Rabi-coupled bosons on the maple-leaf lattice at filling 1

Each site of the infinite maple-leaf lattice (the 3.3.3.3.6 tiling, whose bonds form disjoint hexagons, disjoint triangles and dimers) holds any number of bosons a and b, with n = n_a + n_b. A site has 2 hexagon bonds, 2 triangle bonds and 1 dimer bond.
H = −Σ_hexagon K_ij − ¼ Σ_triangle K_ij − ½ Σ_dimer K_ij + Σ u_i, with K_ij = a_i†a_j + b_i†b_j + h.c. and u = 15n_a(n_a − 1) + 15n_b(n_b − 1) + 60n_a n_b − ½(a†b + b†a).
Bound e, the lowest energy per site at mean density ⟨n⟩ = 1.

Bounds and percentage ranges are rounded outwards (lower ends down, upper ends up). Gaps and other percentages come from the printed numbers.

Anderson's bound writes H as a sum of overlapping cluster Hamiltonians h, each at least its lowest level. A chemical potential handles the density: replacing u by v = u − 2n shifts e by −2. Each h conserves N = Σ n, so small N can be diagonalized (levels at or near the minimum are rounded down, to certified floors). For the tail of large N, h is bounded by a sum of one-site floors, since ±K_ij ≤ n_i + n_j, and minimizing over the composition, with a†b + b†a ≤ n, gives u ≥ 15n² − (31/2)n.
A hexagon bond has h = −K₁₂ + (1/3)(v₁ + v₂). On |b, b⟩, |a, b⟩, |a, a⟩, |b², 0⟩, |ab, 0⟩, |a², 0⟩ (symmetrized) it is [−4/3, −(1/6)√2, 0, −2, 0, 0; −(1/6)√2, −4/3, −(1/6)√2, 0, −2, 0; 0, −(1/6)√2, −4/3, 0, 0, −2; −2, 0, 0, 26/3, −(1/6)√2, 0; 0, −2, 0, −(1/6)√2, 56/3, −(1/6)√2; 0, 0, −2, 0, −(1/6)√2, 26/3]. For N = 0…2 the lowest levels are 0, −1.833, −1.9699. For whole n the floor is 5n² − (41/6)n ≥ 8n − 59/6 on each end, so h ≥ 8N − 59/3, which is at least 4.3333 from N = 3 on.
A triangle bond has 1/4 times the h of a hexagon bond.
A dimer bond has 1/2 times the h of a hexagon bond.
So e ≥ 2 − 1.9699 − 0.4925 + 1/2 × (−0.985) ≥ −0.955.

Trial states bound e from above. The best Gutzwiller product of one-site states that was found has n = 1. On-site energy −0.5 and hopping 0 give e ≤ −0.500. Products of clusters of 2 sites, holding 1/2 of the hexagon bonds, give −0.549. Those of 3 sites, holding 2/3 of the hexagon bonds, give −0.566. A pair gas starts from n = 1 everywhere, each site in its lowest state, with energy −0.5. Exciting a bond to the normalized first-order correction to its two sites costs Δ = 36.50, with matrix element τ = 1.905, 0.4763 and 0.9527 on hexagon, triangle and dimer bonds. Let ψ be the square root of a distribution that excites disjoint bonds with weight y² each, y = 0.052, 0.013 and 0.026. As ψ ≥ 0 and no off-diagonal element of H is positive, other hops can be dropped, and a bond that is excited with probability w adds at most w(Δ − 2τ/y). The monomer–dimer recursion gives w ≥ 0.002676, 0.0001668 and 0.0006678. With 1, 1 and 1/2 bonds per site that adds at most −0.116, so e ≤ −0.616.

In the table, a cluster's bonds first have equal weights within a class, each with its share of its ends. Then each u, n and bond gets its own weight. The chemical potential is optimized for every entry. Sectors up to the listed N (lower for a row's smaller clusters) are certified one by one, on symmetric states, which hold the lowest level by Perron–Frobenius. An asterisk means that the tail's floor is reached, so a higher N could do better. Gaps from the reweighted bounds to −0.616 are relative to T = 0.233, the size of the retained hopping energy in the pair gas.
clusters | sites | N ≤ | states in the largest sector | e ≥ (equal) | e ≥ (reweighted) | gap | seconds
bonds | 2, 2, 2 | 18 | 670 | −0.955 | −0.955 | 145% | 1
pairs of adjacent bonds of one class + dimer bonds | 3, 3, 2 | 6 | 246 | −0.831 | −0.795 | 77% | 0.5
triangles | 3, 3 | 7 | 792 | −0.825 | −0.775* | 68% | 0.8
two triangles on one bond | 4, 4 | 8 | 6435 | −0.771 | −0.745 | 55% | 4

Once averaged over the lattice's symmetries, a state has the same ⟨n⟩, ⟨u⟩ and ⟨K⟩ throughout each class, and reweighting exploits that. The optimum of the equally weighted two triangles on one bond has these uncertified averages (leaving out a cluster whose bonds' best weights are nearly 0, where any missing share lies):
part | averages | its best share of the class's u or K
α: 2 sites of degree 3 | ⟨n⟩ = 1.00, ⟨u⟩ = −0.199 | 0.72
β: 2 sites of degree 2 | ⟨n⟩ = 1.00, ⟨u⟩ = −0.215 | 0.27
2 hexagon bonds α–β | ⟨K⟩ = 0.46 | 1.00
1 dimer bond α–α | ⟨K⟩ = 0.18 | 0.99
2 triangle bonds α–β | ⟨K⟩ = 0.11 | 0.98
After reweighting, ⟨u⟩ = −0.239 on sites, ⟨K⟩ = 0.42 on hexagon bonds, ⟨K⟩ = 0.18 on dimer bonds and ⟨K⟩ = 0.15 on triangle bonds. Leaving the weights of n, of u or of the bonds unoptimized gives −0.752, −0.770 or −0.764. With all weights free, also making equivalent sites agree on every P(n) up to n = 4 gives −0.741. Thus −0.741 ≤ e ≤ −0.616, and the Gutzwiller bound is too high by 49% to 104% of T.

With the hopping scaled by s, using reweighted two triangles on one bond (the Gutzwiller bound stays at −0.5):
s | e ≥
1/4 | −0.515
1/2 | −0.560
3/4 | −0.636
5/4 | −0.889
3/2 | −1.071
2 | −1.557
As e is concave in s, the true hopping energy at s = 1 is at least (−1.071 + 0.616)/0.5 = −0.91 and at most (−0.616 + 0.515)/0.75 < −0.134.